Bounds on the magnetization of the Hubbard model with exchange on a chain with four-rings and four sites per cell at n = 1

Spin-½ electrons move on an infinite one-dimensional lattice with sites A, B, C and D in each cell. Each cell's bonds, with the far end's cell offset in brackets, are of four types:
  α: A–C
  β: A–D, B–C
  γ: B–D
  δ: B–B(1), D–D(1)
Coordination numbers are 2 for A and C, and 4 for B and D.

  H = Σ_bonds [−t T_ij + J S_i·S_j] + Σ_sites (U/2) q_i²,

with T_ij = Σ_σ (c†_iσ c_jσ + h.c.), q_i = n_i − 1 and S_i the spin at i. Here t = 1, J = 1 and U = 8. There is n = 1 electron per site. Let m be twice the total Sᶻ per site, and e(m) the lowest energy per site at that m. How large can m be in a ground state, with and without a field term −b m?

Bounds are rounded outwards (lower ones down, upper ones up), the lines' intercepts down and trial values Φ up; a tiny safety margin can shift even round values. Percentages come from the printed numbers, and the percentage of saturation is rounded up.

Lower bounds come from Anderson's argument. In a symmetry-averaged state equivalent terms have equal means, so one cell of H − 2bSᶻ has the same mean as any cluster operator h with the same total coefficient for each type of term. That mean is at least the lowest level of h over all particle numbers, or the sum of these if several clusters share h. The equivalent sites are A ~ C and B ~ D. The coefficients are optimized on the sites A0 B0 C0 D0 (I) and B0 D0 B1 D1 (II), and then on B0 D0 A1 B1 C1 D1 B2 D2, in 6 s a point. Sites are named by position, so B1 is site B of cell 1. Upper bounds are from matrix-product states of bond dimension up to 56. The gap between the two is given relative to the energy 0.920 that the lowest trial state gains over uncorrelated sites, filled at random so as to minimize just the on-site terms. These have energy 0.

At m = 1/4, with sites numbered from 1 as listed, the coefficients on four sites, at b = 1.31, round to
  h on I = −T_13 − 2(T_14 + T_23)/2 − 0.01 T_24 + S_1·S_3 + 2(S_1·S_4 + S_2·S_3)/2 + 0.05 S_2·S_4 + 8(q_1² + q_3²)/2 − 0.12(q_2² + q_4²)/2 − 5.24(Sᶻ_1 + Sᶻ_3)/2 − 2.16(Sᶻ_2 + Sᶻ_4)/2.
  h on II = −0.99(T_12 + T_34)/2 − 2(T_13 + T_24)/2 + 0.95(S_1·S_2 + S_3·S_4)/2 + 2(S_1·S_3 + S_2·S_4)/2 + 8.12(q_1² + q_2² + q_3² + q_4²)/4 − 3.08(Sᶻ_1 + Sᶻ_2 + Sᶻ_3 + Sᶻ_4)/4.
With 0, 1, 2, … electrons the lowest levels are about 7.88, 1.40, −2.92, −3.45, −3.575, −3.45, −2.92, 1.40, 7.88 on I; 8.12, 4.21, 1.25, −1.25, −3.066, −1.25, 1.25, 4.21, 8.12 on II. The proved minima give e ≥ [−3.5755 − 3.0658 + 1.31]/4 ≥ −1.333.

At m = 5/6, the coefficients on four sites, at b = 2.93, round to
  h on I = −T_13 − 2(T_14 + T_23)/2 + 0.02 T_24 + S_1·S_3 + 2(S_1·S_4 + S_2·S_3)/2 + 0.29 S_2·S_4 + 8(q_1² + q_3²)/2 − 0.3(q_2² + q_4²)/2 − 11.72(Sᶻ_1 + Sᶻ_3)/2 − 2.54(Sᶻ_2 + Sᶻ_4)/2.
  h on II = −1.02(T_12 + T_34)/2 − 2(T_13 + T_24)/2 + 0.71(S_1·S_2 + S_3·S_4)/2 + 2(S_1·S_3 + S_2·S_4)/2 + 8.3(q_1² + q_2² + q_3² + q_4²)/4 − 9.18(Sᶻ_1 + Sᶻ_2 + Sᶻ_3 + Sᶻ_4)/4.
The levels are about 7.70, −0.36, −6.23, −6.309, −6.308, −6.309, −6.23, −0.36, 7.70 on I; 8.30, 3.57, −0.10, −2.54, −3.913, −2.54, −0.10, 3.57, 8.30 on II. The proved minima give e ≥ [−6.3092 − 3.9126 + 2.93 × 10/3]/4 ≥ −0.114.

The table's other lower bounds, including all those on 8 sites, come from separate certificates that are not shown. Unless stated otherwise, what follows uses the better lower bound in each row. Full polarization is m = 1. Each certificate holds at every m, as a line of slope b below e(m).
m | lower bound, 4 sites | lower bound, 8 sites | upper bound | gap | the better bound's line
0 | −1.552 | −0.980 | −0.920 | 6.5% | −0.98
1/4 | −1.333 | −0.862 | −0.795 | 7.3% | −1.044 + 0.725m
1/2 | −0.883 | −0.630 | −0.571 | 6.4% | −1.205 + 1.15m
2/3 | −0.559 | −0.396 | −0.342 | 5.9% | −1.62 + 1.835m
3/4 | −0.358 | −0.237 | −0.198 | 4.2% | −1.706 + 1.958m
5/6 | −0.114 | −0.065 | −0.029 | 3.9% | −2.26 + 2.634m
The fully polarized state is a single product state, with e(1) = 0.375 exactly.

Without a field, no line may lie above a trial energy at the ground state's m. Here the state with m = 0 reaches −0.920, so m ≤ (−0.920 + 1.044)/0.725 ≤ 0.18. That is 18% of saturation at most. By convexity and spin reversal e(0) is the minimum, so full polarization costs at least 0.375 + 0.920 = 1.295 and at most 0.375 + 0.980 = 1.355 per site. To beat the state with m = 5/6, saturation needs b ≥ (0.375 + 0.029)/(1/6) ≥ 2.424.

In a field, m minimizes e − bm. A line a + sm and a trial value Φ of e − bm then require a + (s − b)m ≤ Φ.
  At b = 0.5 the state with m = 0 reaches −0.920, so m ≤ (−0.920 + 1.205)/(1.15 − 0.5) ≤ 0.44.
  At b = 1.1 the state with m = 1/2 reaches −1.121, so m ≥ (−1.121 + 1.044)/(0.725 − 1.1) ≥ 0.20 and m ≤ (−1.121 + 1.620)/(1.835 − 1.1) ≤ 0.68.
  At b = 1.6 the state with m = 2/3 reaches −1.408, so m ≥ (−1.408 + 1.205)/(1.15 − 1.6) ≥ 0.45 and m ≤ (−1.408 + 2.260)/(2.634 − 1.6) ≤ 0.83.
  At b = 2.1 the state with m = 5/6 reaches −1.779, so m ≥ (−1.779 + 1.205)/(1.15 − 2.1) ≥ 0.60 and m ≤ (−1.779 + 2.260)/(2.634 − 2.1) ≤ 0.91.

Convexity also brackets the field that holds a given m between chords:
  m = 1/4: b ≥ (−0.862 + 0.920)/0.25 ≥ 0.23 and b ≤ (−0.571 + 0.862)/0.25 ≤ 1.17
  m = 1/2: b ≥ (−0.630 + 0.795)/0.25 ≥ 0.66 and b ≤ (−0.342 + 0.630)/(1/6) ≤ 1.73
  m = 2/3: b ≥ (−0.396 + 0.571)/(1/6) ≥ 1.05 and b ≤ (−0.029 + 0.396)/(1/6) ≤ 2.21
  m = 3/4: b ≥ (−0.237 + 0.571)/0.25 ≥ 1.33 and b ≤ (0.375 + 0.237)/0.25 ≤ 2.45
  m = 5/6: b ≥ (−0.065 + 0.342)/(1/6) ≥ 1.66 and b ≤ (0.375 + 0.065)/(1/6) ≤ 2.64